Moment hierarchy for the mixed-field Ising antiferromagnet on the tetragonal lattice, J = (1, 0.4), g = 4, h = 0.8

Spins 1/2 with Pauli matrices X, Y, Z sit on the infinite tetragonal lattice (square layers in a simple stack). Its 3D cell has one site (A), and A(1,0,0) is A shifted by (1,0,0) cells. Each cell's three bonds form two symmetry classes:
class 1, J₁ = 1: A–A(1,0,0), A–A(0,1,0) (in a layer, making sheets)
class 2, J₂ = 0.4: A–A(0,0,1) (between layers, making chains)
H = Σ J ZᵢZⱼ − h Σ Xᵢ − g Σ Zᵢ counts each bond once, with g = 4 and h = 0.8. Bound the ground-state energy per site, e.

Bounds and proved ranges are rounded outwards (lower ends down, upper ends up). Gaps and percentages come from the printed numbers.

Let z₁, z₂ be the means of ⟨ZZ⟩ over each class, x that of ⟨X⟩ over the sites and m that of ⟨Z⟩ over the sites. Then e = 2z₁ + 0.4 z₂ − 0.8 x − 4m. Squares give a first bound. Products are symmetrized, so that anticommuting strings cancel, and a string outside H is bounded by ±1.
Call A site 0 and A(1,0,0), A(−1,0,0), A(0,1,0), A(0,−1,0), A(0,0,1), A(0,0,−1) sites 1 to 6, with T₁ = Z₀Z₁+Z₀Z₂+Z₀Z₃+Z₀Z₄, T₂ = Z₀Z₅+Z₀Z₆, T₃ = X₀ and T₄ = Z₀. For V = −1.24 − 0.24 T₁ − 0.1 T₂ + 0.39 T₃ + T₄,
  0 ≤ V² = 1.5376 + 0.5952 T₁ + 0.248 T₂ − 0.9672 T₃ − 2.48 T₄ + 0.0576 T₁² + 0.048 T₁T₂ − 0.1872 T₁T₃ − 0.48 T₁T₄ + 0.01 T₂² − 0.078 T₂T₃ − 0.2 T₂T₄ + 0.1521 T₃² + 0.78 T₃T₄ + T₄².
On average T₁ = 4z₁, T₂ = 2z₂, T₃ = x, T₄ = m, T₁² ≤ 16, T₁T₂ ≤ 8, T₁T₃ = 0, T₁T₄ = 4m, T₂² ≤ 4, T₂T₃ = 0, T₂T₄ = 2m, T₃² = 1, T₃T₄ = 0 and T₄² = 1, so 2.3808 z₁ + 0.496 z₂ − 0.9672 x − 4.8 m ≥ −4.0353.
Multiplying by 5/6 gives e ≥ −3.36275 + R, with the remainder R = 0.016 z₁ − 0.01334 z₂ + 0.006 x (rounded away from zero). Since z₁ ≥ −1, z₂ ≤ 1 and x ≥ −1, R ≥ −0.03534. So e ≥ −3.3981.

Any state bounds e from above. These repeat a unit along the given cell vectors, perhaps with commuting or disjoint gates on top, so that interval arithmetic can evaluate them on the infinite lattice.
optimized unit | repeated by | e ≤
two unentangled spins | (1,1,0) (1,0,1) (0,1,1) | −2.5873
two spins with 6 commuting gates exp(−iθSᶻSᶻ), one a bond, in local axes | (1,1,0) (1,0,1) (0,1,1) | −2.5883
one 16-site cluster | (2,−1,−1) (1,2,1) (0,2,−2) | −2.5880
one 14-site cluster joined by two 4-site and one 3-site gate | (2,−1,1) (1,2,−1) (1,−1,−2) | −2.5882

The matrix ⟨P†Q⟩ over any list of operators is positive semidefinite in every state. A ground state averaged over symmetries keeps its energy, so entries can be equated under translations and 16 point operations, and many vanish or coincide by spin symmetries and time reversal. Optimizing over the remaining entries, or moments, is a semidefinite program, whose dual certificate is verified in interval arithmetic. The list is centred on A, with 1 included, and reach is the sum of an operator's sites' distances from the centre, in bonds. For example, with A, A(1,0,0), A(0,0,1), A(−1,0,0) as sites 0 to 3, the matrix's real part includes
P \ Q | Z₀ | Z₁ | Z₂ | Z₃ | iY₀
Z₀ | 1 | z₁ | z₂ | z₁ | x
Z₁ | z₁ | 1 | ⟨Z₁Z₂⟩ | ⟨Z₁Z₃⟩ | 0
Z₂ | z₂ | ⟨Z₁Z₂⟩ | 1 | ⟨Z₁Z₂⟩ | 0
Z₃ | z₁ | ⟨Z₁Z₃⟩ | ⟨Z₁Z₂⟩ | 1 | 0
iY₀ | x | 0 | 0 | 0 | 1

rung | operators added (how many) | moments | e ≥ | relative gap to −2.5883 | uncertified z₁, z₂, x, m | seconds
1 | X, Y, Z to reach 1 (21); H's own bond strings to reach 1 (6) | 35 | −2.6380 | 1.9% | −0.62, −0.62, 0.50, 0.19 | <0.1
2 | X, Y, Z to reach 3 (189); H's own bond strings to reach 3 (36) | 344 | −2.6239 | 1.4% | −0.63, −0.63, 0.47, 0.18 | 1
3 | other Pauli strings on bonds to reach 1 (48) | 755 | −2.5920 | 0.14% | −0.67, −0.67, 0.43, 0.16 | 2
4 | H's own bond strings to reach 7 (264) | 1506 | −2.5917 | 0.13% | −0.67, −0.67, 0.43, 0.16 | 20

Starting from rung 3's −2.5920, each group of operators is either dropped or extended by one shell:
operators | e ≥ if dropped | next reach (how many) | moments | e ≥ if extended
X, Y, Z | −2.6027 | not run | – | –
H's own bond strings | −2.5925 | 5 (114) | 1042 | −2.5919
other Pauli strings on bonds | −2.6239 | not run | – | –
Dropping other Pauli strings on bonds costs most, 0.0319 or 862% of that rung's gap.

Rung 4 raises the −3.3981 worked out above to −2.5917, with a separate certificate that isn't printed. So −2.5917 ≤ e ≤ −2.5883. Diagonalizing 16 sites with periods (2,−1,−1) (1,2,1) (0,2,−2) gives an uncertified −2.5884. Minimizing and maximizing a mean under rung 3 and e ≤ −2.5883 bounds it too.
symmetry-averaged mean | rung 4, uncertified | best trial state | proved range
z₁ | −0.674 | −0.686 | −0.756 to −0.582
z₂ | −0.673 | −0.686 | −0.755 to −0.579
x | 0.429 | 0.419 | not run
m | 0.158 | 0.152 | 0.117 to 0.204
ZZ on A–A(1,1,0) (2 steps) | 0.725 | not run | 0.659 to 0.787
ZZ on A–A(1,0,1) (2 steps) | 0.723 | not run | 0.657 to 0.785
ZZ on A–A(1,1,1) (3 steps) | −0.667 | not run | −0.753 to −0.565
ZZ on A–A(2,1,0) (3 steps) | −0.665 | not run | not run
ZZ on A–A(2,1,1) (4 steps) | 0.721 | not run | not run

At other values of h, rung 3 and a state with commuting gates, its repeating unit and angles chosen afresh for each row, give these bounds, beside the rung's uncertified means:
h | e ≥ | e ≤ | relative gap | z₁ | z₂ | x | m | ZZ on A–A(1,1,0)
0.2 | −2.4136 | −2.4134 | 0.0083% | −0.97 | −0.97 | 0.13 | 0.02 | 0.97
0.4 | −2.4527 | −2.4521 | 0.024% | −0.89 | −0.89 | 0.25 | 0.05 | 0.90
0.6 | −2.5136 | −2.5118 | 0.072% | −0.78 | −0.78 | 0.35 | 0.11 | 0.81
1 | −2.6846 | −2.6783 | 0.24% | −0.57 | −0.56 | 0.49 | 0.21 | 0.65
1.2 | −2.7890 | −2.7796 | 0.34% | −0.47 | −0.46 | 0.55 | 0.25 | 0.59
1.6 | −3.0274 | −3.0111 | 0.54% | −0.29 | −0.27 | 0.64 | 0.33 | 0.49